The dipole moment μ_z of H₂CSc⁺ from energy bounds alone

H₂CSc⁺ is planar (yz), with C–Sc in that order along the twofold axis z. It has C–H = 1.11 Å, C–Sc = 1.86 Å and ∠HCSc = 124°. Ĥ is the Coulomb Hamiltonian of 8 electrons (20 more are frozen) in 9 orbitals: 7a₁² 3b₂² 8a₁² 3b₁² of Hartree–Fock (RHF) in def2-TZVP, and the lowest 5 of the 8 virtual combinations closest to the MINAO space. Its rounded integrals define a finite-basis problem, not the continuum one. Energies are in mEh, with totals counted from E(RHF) = −798.468 Eh. The Fock levels are 7a₁ −996 (58% on C), 3b₂ −693 (58% on C), 8a₁ −575 (63% on C), 3b₁ −461 (54% on C), 9a₁ −178 (98% on Sc), 1a₂ −65, 10a₁ −65, 4b₂ −46 (94% on Sc) and 4b₁ 0.4 (55% on Sc). Percentages are uncertified weights of orbitals on sets of like atoms and, below, of vectors in excitations i → a of the RHF determinant (only the largest are listed).

ψ is the lowest of 1380 ¹A₁ states (in C₂v), and A is the dipole moment μ_z, Σqz over all charges q, about the centre of nuclear charge (in D). Operators are projected on these states. Enclose ⟨A⟩ in ψ from the concavity of the lowest energy of Ĥ + λA, using a sharp floor under the second level and these trial states, found anew at each λ in fixed orbitals: configuration interaction truncated by excitation rank. Bounds are rounded outwards. Widths are taken from the printed bounds; other table entries, intermediate steps and diagnostics use unrounded values.

As exceptions, the worked example's bounds on ⟨A⟩, its δ, each λ* and ratios quoted in the text come from the printed numbers. The Ritz bound U is rounded up, and Temple's L down.

Shell by shell, RHF gives −35.556 (frozen electrons) + 2×7.091 (7a₁) + 2×7.415 (3b₂) + 2×3.953 (8a₁) + 2×2.680 (3b₁) ≈ 6.72. A's spectrum lies between A₋ = −58.4 and A₊ = 14.1. With ψ as a trial state, the lowest ¹A₁ level of Ĥ + λ(A − 6.7) obeys E₀(λ) ≤ E₀(0) + λ(⟨A⟩ − 6.7). So ⟨A⟩ is enclosed by a Ritz bound U ≥ E₀(0) and Temple's L = E − σ²/(β − E) ≤ E₀(±λ), where E and σ are a trial state's mean energy and spread. β is the second level (at λ = 0, 72% 8a₁ → 10a₁) rounded down, and is proved by an untimed Cholesky factorization after lifting the lowest state. λ is in mEh per D.

CISDT (280 functions) has U = −39.640. At λ = 2, L = −41.3092 − 9.9942²/(81 + 41.3092) ≈ −42.126, so ⟨A⟩ ≥ 6.7 + (−42.126 + 39.640)/2 ≈ 5.45. At λ = −2, L = −38.5002 − 7.9515²/(92 + 38.5002) ≈ −38.985, so ⟨A⟩ ≤ 6.7 + (−39.640 + 38.985)/2 ≈ 6.38.
λ | E | σ | β | L | ⟨A⟩
−10 | −39.207 | 5.56 | 106 | −39.420 | ≤ 6.68
−5 | −37.773 | 6.73 | 98 | −38.107 | ≤ 6.40
−2 | −38.500 | 7.95 | 92 | −38.985 | ≤ 6.38
−1 | −39.005 | 8.43 | 89 | −39.560 | ≤ 6.62
−0.5 | −39.306 | 8.67 | 88 | −39.897 | ≤ 7.22
0 | −39.640 | 8.93 | 87 | −40.270 | –
0.5 | −40.008 | 9.18 | 85 | −40.683 | ≥ 4.61
1 | −40.408 | 9.45 | 84 | −41.127 | ≥ 5.21
2 | −41.309 | 9.99 | 81 | −42.126 | ≥ 5.45
5 | −44.826 | 11.7 | 70 | −46.025 | ≥ 5.42
10 | −53.574 | 14.9 | 46 | −55.800 | ≥ 5.08

Summed over excited states, the uncertified curvature −E₀″(0) is χ = 2×1.00²/157 (77% 8a₁ → 9a₁) + 2×1.85²/364 (20% 8a₁ 3b₁ → 10a₁ 4b₁) + 2×1.83²/365 (31% 3b₁² → 1a₂²) + 2×2.94²/365 (39% 8a₁ 3b₁ → 10a₁ 4b₁) + … ≈ 0.133. If the uncertainty δ = U − L(0) = 0.630 and χ stayed constant, ±λ would give a width of 2δ/λ + χλ, which is least, 0.82, at λ* = √(1.260/0.133) ≈ 3.1. Of the actual 0.93, rounding aside, about 65% comes from the errors of L, 29% from curvature and the rest from the error of U. Upper bounds E cannot replace L: doing so at λ = ±0.05 would claim [5.9950, 6.0016], and miss the true 5.9915.

For each trial space, trying round λ in a range set by λ*, the excitation gap and A's spread, and with the width in units of 0.731, the distance from RHF's 6.723 to the uncertified true 5.992:
trial | dimension | ms each | δ | λ* | best λ tried | lower | upper | width
RHF | 1 | <0.1 | 250 | 61 | 10, −20 | −50 | A₊ | 88
CISD | 68 | 0.4 | 6.1 | 9.6 | ±10 | 4.6 | 7.6 | 4.1
CISDT | 280 | 4 | 0.63 | 3.1 | ±2 | 5.45 | 6.38 | 1.3
CISDTQ | 723 | 37 | 0.026 | 0.63 | ±0.5 | 5.90 | 6.08 | 0.25
CISDTQ5 | 1125 | 170 | 0.00016 | 0.049 | ±0.05 | 5.984 | 5.998 | 0.019

From CISDT to CISDTQ5, δ shrinks 3900-fold and the width 66-fold. The RHF value, 6.7225, is first excluded by CISDT, and CISDTQ5 proves that correlation in this space lowers ⟨A⟩ by 0.724 to 0.739 D. ⟨A⟩ is positive, as CISD is the first to prove. Of the uncertified shift, −0.731, changes of occupation (chiefly 3b₂ −0.005, 8a₁ −0.005, 3b₁ −0.141, 4b₂ +0.007 and 4b₁ +0.139) supply −0.370. The other −0.361 is off-diagonal, A_pq times the density matrix, with its largest terms from 3b₁–4b₁ (2×4.11×(−0.0281) ≈ −0.23) and 3b₂–4b₂ (2×1.63×(−0.0299) ≈ −0.097).

Varying C–H, with new orbitals, CISDTQ5 gives:
C–H | RHF value | β − U | δ | λ | lower | upper
1.00 Å | 6.71 | 127 | 0.00013 | ±0.05 | 5.986 | 5.998
1.11 Å | 6.72 | 127 | 0.00016 | ±0.05 | 5.984 | 5.998
1.20 Å | 6.74 | 126 | 0.00019 | ±0.05 | 5.991 | 6.007
1.30 Å | 6.78 | 125 | 0.00025 | ±0.05 | 6.007 | 6.025